3-state Potts model on the square lattice, with J₁, J₂, J₃, J₄ and J₆

The infinite square lattice consists of the integer points (x, y), with metric R² = x² + y². Each site has one of 3 colours s, and H = Σ J δ(sᵢ, sⱼ), counting each pair once, with couplings labelled by symmetry class.

class | R² | example | pairs per site
1 | 1 | (0,0) to (1,0) | 2
2 | 2 | (0,0) to (1,1) | 2
3 | 4 | (0,0) to (2,0) | 2
4 | 5 | (0,0) to (2,1) | 4
6 | 9 | (0,0) to (3,0) | 2

Bound the ground-state energy per site, E₀, for (J₁, J₂, J₃, J₄, J₆) = (12, 2, 2, 1, 1), (−3, 1, 1, 1, 1) and (5, 4, 3, 1, 1).

With spatial averages P = ⟨δ(sᵢ, sⱼ)⟩, the energy per site is E = 2J₁P₁ + 2J₂P₂ + 2J₃P₃ + 4J₄P₄ + 2J₆P₆. An inequality that holds in every state of a small cluster can be averaged over all the cluster's symmetry images. That makes it a linear constraint on these moments in any configuration, periodic or not. Below, a, b, c, … are the values on a cluster's sites, in order, and brackets give the classes of their pairs. Each step adds a constraint that the last optimum violates, and minimizes E again. The steps were picked from a wider search, with the final certificate known.

For (12, 2, 2, 1, 1), E = 24P₁ + 4P₂ + 4P₃ + 4P₄ + 2P₆. Term by term, E ≥ 0 at the moments (P₁, P₂, P₃, P₄, P₆) = (0, 0, 0, 0, 0).
On the straight row a (−1,0), b (0,0), c (1,0), d (2,0) [ab, bc, cd in class 1; ac, bd in 3; ad in 6], unit weights give ⟨Σ N²⟩ = 4 + 6P₁ + 4P₃ + 2P₆ ≥ 4+1+1, or L₁ = −1 + 3P₁ + 2P₃ + P₆ ≥ 0. Here N is the total weight of the sites of one colour, and 3 integers with a given sum have the least Σ N² when as equal as possible. It was −1 at the last optimum; now linear programming gives E ≥ 2 at (0, 0, 0, 0, 1).
On the square a (0,0), b (1,0), c (0,1), d (1,1) [ab, ac, bd, cd in 1; ad, bc in 2], unit weights give ⟨Σ N²⟩ = 4 + 8P₁ + 4P₂ ≥ 4+1+1, or L₂ = −1 + 4P₁ + 2P₂ ≥ 0. It was −1; now E ≥ 4 at (0, 1/2, 0, 0, 1).
On a (0,−1), b (−1,0), c (0,0), d (1,0), e (2,0), f (0,1), g (1,1) [ac, bc, cd, cf, de, dg, fg in 1; ab, ad, bf, cg, df, eg in 2; af, bd, ce in 3; ae, ag, bg, ef in 4; be in 6], unit weights give ⟨Σ N²⟩ = 7 + 14P₁ + 12P₂ + 6P₃ + 8P₄ + 2P₆ ≥ 9+4+4, or L₃ = −5 + 7P₁ + 6P₂ + 3P₃ + 4P₄ + P₆ ≥ 0. It was −1; now E ≥ 13/3 at (0, 7/12, 1/2, 0, 0).
On a (−1,0), b (0,0), c (1,0), d (2,0), e (0,1), with [ab] for δ(a, b), add these lines, whose means follow the arrows:
  2([ab] + [bc] + [be] + [cd]) → 8P₁
  [ae] + [ce] → 2P₂
  2[bd] + [ac] → 3P₃
  2[de] → 2P₄
  2[ad] → 2P₆
Over 3⁵ states the least sum is 3, so L₄ = −3 + 8P₁ + 2P₂ + 3P₃ + 2P₄ + 2P₆ ≥ 0. It was −1/3; now E ≥ 9/2 at (0, 5/8, 1/4, 0, 1/2).
On a (0,0), b (1,0), c (2,0), d (0,1), e (2,1), add:
  2([ab] + [ad] + [bc] + [ce]) → 8P₁
  [bd] + [be] → 2P₂
  2[ac] + [de] → 3P₃
  2([ae] + [cd]) → 4P₄
Over 3⁵ states the least sum is 3, so L₅ = −3 + 8P₁ + 2P₂ + 3P₃ + 4P₄ ≥ 0. It was −1; now E ≥ 14/3 at (0, 1/2, 2/3, 0, 0).
On a (0,0), b (1,0), c (2,0), d (0,1), e (1,1), add:
  2([ab] + [ad] + [bc] + [be] + [de]) → 10P₁
  2[bd] + [ae] + [ce] → 4P₂
  [ac] → P₃
  2[cd] → 2P₄
Over 3⁵ states the least sum is 3, so L₆ = −3 + 10P₁ + 4P₂ + P₃ + 2P₄ ≥ 0. It was −1/3; now E ≥ 24/5 at (0, 3/5, 3/5, 0, 0).
On a (0,0), b (1,0), c (2,0), d (0,1), e (1,1), f (2,1), add:
  2([ab] + [ad] + [bc] + [be] + [cf] + [de] + [ef]) → 14P₁
  [ae] + [bd] + [bf] + [ce] → 4P₂
  [ac] + [df] → 2P₃
  2([af] + [cd]) → 4P₄
Over 3⁶ states the least sum is 4, so L₇ = −2 + 7P₁ + 2P₂ + P₃ + 2P₄ ≥ 0. It was −1/5; now E ≥ 5 at (0, 1/2, 1/2, 1/4, 0).
The certificate is E − 5 = L₁ + 2L₇ + 7P₁ + P₆, in which no term is negative. From above, a search of periodic cells suggests colour 1 where x − y ≡ 0 mod 4; colour 2 for 2; otherwise colour 3 (4-site cell). Per cell 0 of 8, 6 of 8, 4 of 8, 0 of 16 and 0 of 8 pairs are alike, and the moments are (0, 3/4, 1/2, 0, 0), so E₀ = 5.
Relative to the ordering energy (a uniformly random configuration’s energy minus this one’s), 38/3 − 5 = 23/3, the gap went 65%, 39%, 13%, 8.7%, 6.5%, 4.3%, 2.6%, 0, and dropping one constraint reopens it to 2.6% (L₇). Dropping just L₁ costs nothing. The simpler choice of colour 1 where x − y ≡ 0 mod 3; colour 2 for 1; otherwise colour 3 (3-site cell) has moments (0, 1/2, 0, 1/2, 1), so the certificate's nonzero term is P₆ = 1, and it lies 1 above the lower bound.

For (−3, 1, 1, 1, 1), E = −6P₁ + 2P₂ + 2P₃ + 4P₄ + 2P₆. With L₁ to L₇, E ≥ −6 at (1, 0, 0, 0, 0).
On (0,0), (1,0), (2,0) [ab, bc in 1; ac in 3], weights 1, −1, 1 give ⟨Σ N²⟩ = 3 − 4P₁ + 2P₃ ≥ 1, or L₈ = 1 − 2P₁ + P₃ ≥ 0. It was −1; now E ≥ −4 at (1, 0, 1, 0, 0).
On (0,0), (1,0), (0,1) [ab, ac in 1; bc in 2], weights −1, 1, 1 give ⟨Σ N²⟩ = 3 − 4P₁ + 2P₂ ≥ 1, or L₉ = 1 − 2P₁ + P₂ ≥ 0. It was −1; now E ≥ −72/25 at (14/25, 3/25, 3/25, 0, 0).
On the parallelogram a (0,−1), b (−1,0), c (2,0), d (1,1) [ab, cd in 2; ac, ad, bd in 4; bc in 6], unit weights give ⟨Σ N²⟩ = 4 + 4P₂ + 6P₄ + 2P₆ ≥ 4+1+1, or L₁₀ = −1 + 2P₂ + 3P₄ + P₆ ≥ 0. It was −19/25; now E ≥ −5/2 at (3/4, 1/2, 1/2, 0, 0).
On a (−1,−1), b (0,0), c (1,0), d (0,1) [bc, bd in 1; ab, cd in 2; ac, ad in 4], weights 1, −1, 1, 1 give ⟨Σ N²⟩ = 4 − 4P₁ + 4P₄ ≥ 1+1, or L₁₁ = 1 − 2P₁ + 2P₄ ≥ 0. It was −1/2; now E ≥ −15/7 at (9/14, 2/7, 2/7, 1/7, 0).
On a (−2,0), b (0,0), c (1,0), d (0,1) [bc, bd in 1; cd in 2; ab in 3; ad in 4; ac in 6], weights 1, −1, 1, 1 give ⟨Σ N²⟩ = 4 − 4P₁ + 2P₂ − 2P₃ + 2P₄ + 2P₆ ≥ 1+1, or L₁₂ = 1 − 2P₁ + P₂ − P₃ + P₄ + P₆ ≥ 0. It was −1/7; now E ≥ −19/9 at (11/18, 1/3, 2/9, 1/9, 0).
On the centred square a (0,−1), b (−1,0), c (0,0), d (1,0), e (0,1) [ac, bc, cd, ce in 1; ab, ad, be, de in 2; ae, bd in 3], weights 1, 1, −2, 1, 1 give ⟨Σ N²⟩ = 8 − 16P₁ + 8P₂ + 4P₃ ≥ 1+1, or L₁₃ = 3 − 8P₁ + 4P₂ + 2P₃ ≥ 0. It was −1/9; now E ≥ −21/10 at (3/5, 7/20, 1/5, 1/10, 0).
On a (0,−1), b (−2,0), c (−1,0), d (0,0), e (1,0), f (2,0), g (0,1), add:
  −([bc] + [cd] + [de] + [ef]) → −4P₁
  [ag] + [bd] + [ce] + [df] → 4P₃
  [ab] + [af] + [bg] + [fg] → 4P₄
  [be] + [cf] → 2P₆
Over 3⁷ states the least sum is −1, so L₁₄ = 1 − 4P₁ + 4P₃ + 4P₄ + 2P₆ ≥ 0. It was −1/5; now E ≥ −87/43 at (26/43, 29/86, 21/86, 9/86, 1/86).
On a (0,−2), b (−2,0), c (1,0), d (0,1) [cd in 2; ac, bd in 4; ab in a further class 5, with R² = 8; ad, bc in 6], unit weights give ⟨Σ N²⟩ = 4 + 2P₂ + 4P₄ + 4P₆ + 2P₅ ≥ 4+1+1, or −1 + P₂ + 2P₄ + 2P₆ + P₅ ≥ 0. On the square a (1,−1), b (−1,0), c (2,1), d (0,2) [ab, ac, bd, cd in 4; ad, bc in a further class 7, with R² = 10], unit weights give ⟨Σ N²⟩ = 4 + 8P₄ + 4P₇ ≥ 4+1+1, or −1 + 4P₄ + 2P₇ ≥ 0. On a (0,−1), b (−1,0), c (0,0), d (2,0), e (1,1), f (2,1) [ac, bc, df, ef in 1; ab, ce, de in 2; cd in 3; ad, ae, be, cf in 4; af in 5; bd in 6; bf in 7], weights 1, 1, −1, 1, 1, −1 give ⟨Σ N²⟩ = 6 − 8P₁ + 2P₂ − 2P₃ + 8P₄ + 2P₆ − 2P₅ − 2P₇ ≥ 1+1, or 2 − 4P₁ + P₂ − P₃ + 4P₄ + P₆ − P₅ − P₇ ≥ 0. Adding these three with weights 2, 1 and 2 cancels P₅ and P₇ and leaves L₁₅ = 1 − 8P₁ + 4P₂ − 2P₃ + 16P₄ + 6P₆ ≥ 0. It was −53/43; now E ≥ −11/6 at (7/12, 1/3, 1/6, 1/6, 0).
The certificate is E + 11/6 = (1/3)L₈ + (1/3)L₁₃ + (1/3)L₁₄ + (1/6)L₁₅ + (1/3)P₆. Take colour 1 at (0,−1), (−1,0), (0,0), (−1,1), (0,1), (2,2); colour 2 at (1,−1), (1,0), (2,0), (1,1), (2,1), (−1,2); otherwise colour 3, with periods (3,3), (3,−3) (18-site 3√2×3√2 cell). Per cell 21 of 36, 12 of 36, 6 of 36, 12 of 72 and 0 of 36 pairs are alike, which matches the optimum, so E₀ = −11/6.
Relative to the ordering energy, 4/3 + 11/6 = 19/6, the gap went 132%, 68%, 33%, 21%, 9.8%, 8.8%, 8.4%, 6.0%, 0, and dropping one constraint reopens it to 1.3% (L₈), 4.4% (L₁₃), 3.0% (L₁₄) or 6.0% (L₁₅). For general couplings the multipliers are (−5J₁ − 8J₂ − 4J₃ − 2J₄)/3 on L₈, (J₁ + 7J₂ + 2J₃ − 2J₄)/12 on L₁₃, (J₁ + J₂ + 2J₃ + J₄)/3 on L₁₄, (2J₄ − J₁ − J₂ − 2J₃)/12 on L₁₅ and (12J₆ − J₁ − J₂ − 2J₃ − 10J₄)/6 on P₆. Varying J₄ alone, the proof holds for 0 ≤ J₄ ≤ 6/5.

For (5, 4, 3, 1, 1), E = 10P₁ + 8P₂ + 6P₃ + 4P₄ + 2P₆. With L₁ to L₁₅, E ≥ 6 at (1/4, 0, 0, 3/4, 1/4).
On the square a (0,−1), b (−1,0), c (1,0), d (0,1) [ab, ac, bd, cd in 2; ad, bc in 3], unit weights give ⟨Σ N²⟩ = 4 + 8P₂ + 4P₃ ≥ 4+1+1, or L₁₆ = −1 + 4P₂ + 2P₃ ≥ 0. It was −1; now E ≥ 13/2 at (1/8, 1/4, 0, 1/2, 5/8).
On a (0,−1), b (1,−1), c (−1,0), d (0,0), e (1,0), f (2,0), g (0,1), k (1,1) [ab, ad, be, cd, de, dg, ef, ek, gk in 1; ac, ae, bd, bf, cg, dk, eg, fk in 2; ag, bk, ce, df in 3; af, ak, bc, bg, ck, fg in 4; cf in 6], unit weights give ⟨Σ N²⟩ = 8 + 18P₁ + 16P₂ + 8P₃ + 12P₄ + 2P₆ ≥ 9+9+4, or L₁₇ = −7 + 9P₁ + 8P₂ + 4P₃ + 6P₄ + P₆ ≥ 0. It was −1/4; now E ≥ 215/33 at (2/11, 3/22, 5/22, 37/66, 0).
On a cluster of 12 sites, optimized weights (not listed), checked on all 3¹² states, give L₁₈ = −26 + 35P₁ + 34P₂ + 18P₃ + 18P₄ + 5P₆ ≥ 0. It was −9/11; now E ≥ 259/39 at (4/13, 3/13, 1/26, 29/78, 0).
On a (0,−2), b (0,−1), c (−2,0), d (−1,0), e (0,0), f (1,0), g (2,0), k (0,1), l (0,2), add:
  3([be] + [de] + [ef] + [ek]) + 2([ab] + [cd] + [fg] + [kl]) → 20P₁
  4([bd] + [bf] + [dk] + [fk]) → 16P₂
  5([bk] + [df]) + 2([ae] + [ce] + [eg] + [el]) → 18P₃
  [ad] + [af] + [bc] + [bg] + [ck] + [dl] + [fl] + [gk] → 8P₄
  3([ak] + [bl] + [cf] + [dg]) → 12P₆
Over 3⁹ states the least sum is 14, so L₁₉ = −7 + 10P₁ + 8P₂ + 9P₃ + 4P₄ + 6P₆ ≥ 0. It was −19/78; now E ≥ 472/71 at (83/284, 67/284, 2/71, 109/284, 19/284).
The certificate is E − 472/71 = (60/71)L₁ + (16/71)L₁₆ + (10/71)L₁₇ + (12/71)L₁₈ + (2/71)L₁₉. Take colour 1 where 3x − y ≡ 0, 1, 5, 8, 12, 13, 18, 20 mod 25; colour 2 for 2, 4, 9, 10, 14, 17, 21, 22; otherwise colour 3 (25-site cell). Per cell 11 of 50, 12 of 50, 6 of 50, 41 of 100 and 9 of 50 pairs are alike, and the moments are (11/50, 6/25, 3/25, 41/100, 9/50), so 472/71 ≤ E₀ ≤ 171/25. The gap, (60/71)·(2/25) + (16/71)·(1/5) + (10/71)·(1/50) + (12/71)·(3/10) + (2/71)·(23/25) = 341/1775, comes from L₁ = 2/25, L₁₆ = 1/5, L₁₇ = 1/50, L₁₈ = 3/10 and L₁₉ = 23/25. The search did not close it.
Relative to the ordering energy, 10 − 171/25 = 79/25, the gap went 27%, 11%, 10%, 6.3%, 6.1%, and dropping one constraint widens it to 17% (L₁), 9.6% (L₁₆), 6.2% (L₁₇), 10% (L₁₈) or 6.3% (L₁₉). The simpler choice of colour 1 where 3x − y ≡ 0, 1, 5, 9 mod 12; colour 2 for 3, 4, 8, 11; otherwise colour 3 (12-site cell) has moments (1/4, 1/3, 0, 5/16, 1/4), so the certificate's nonzero terms are L₁₆ = 1/3, L₁₇ = 1/24, L₁₈ = 23/24 and L₁₉ = 11/12, and it lies (16/71)·(1/3) + (10/71)·(1/24) + (12/71)·(23/24) + (2/71)·(11/12) = 229/852 above the lower bound.

The searches whose results were kept took 2 s.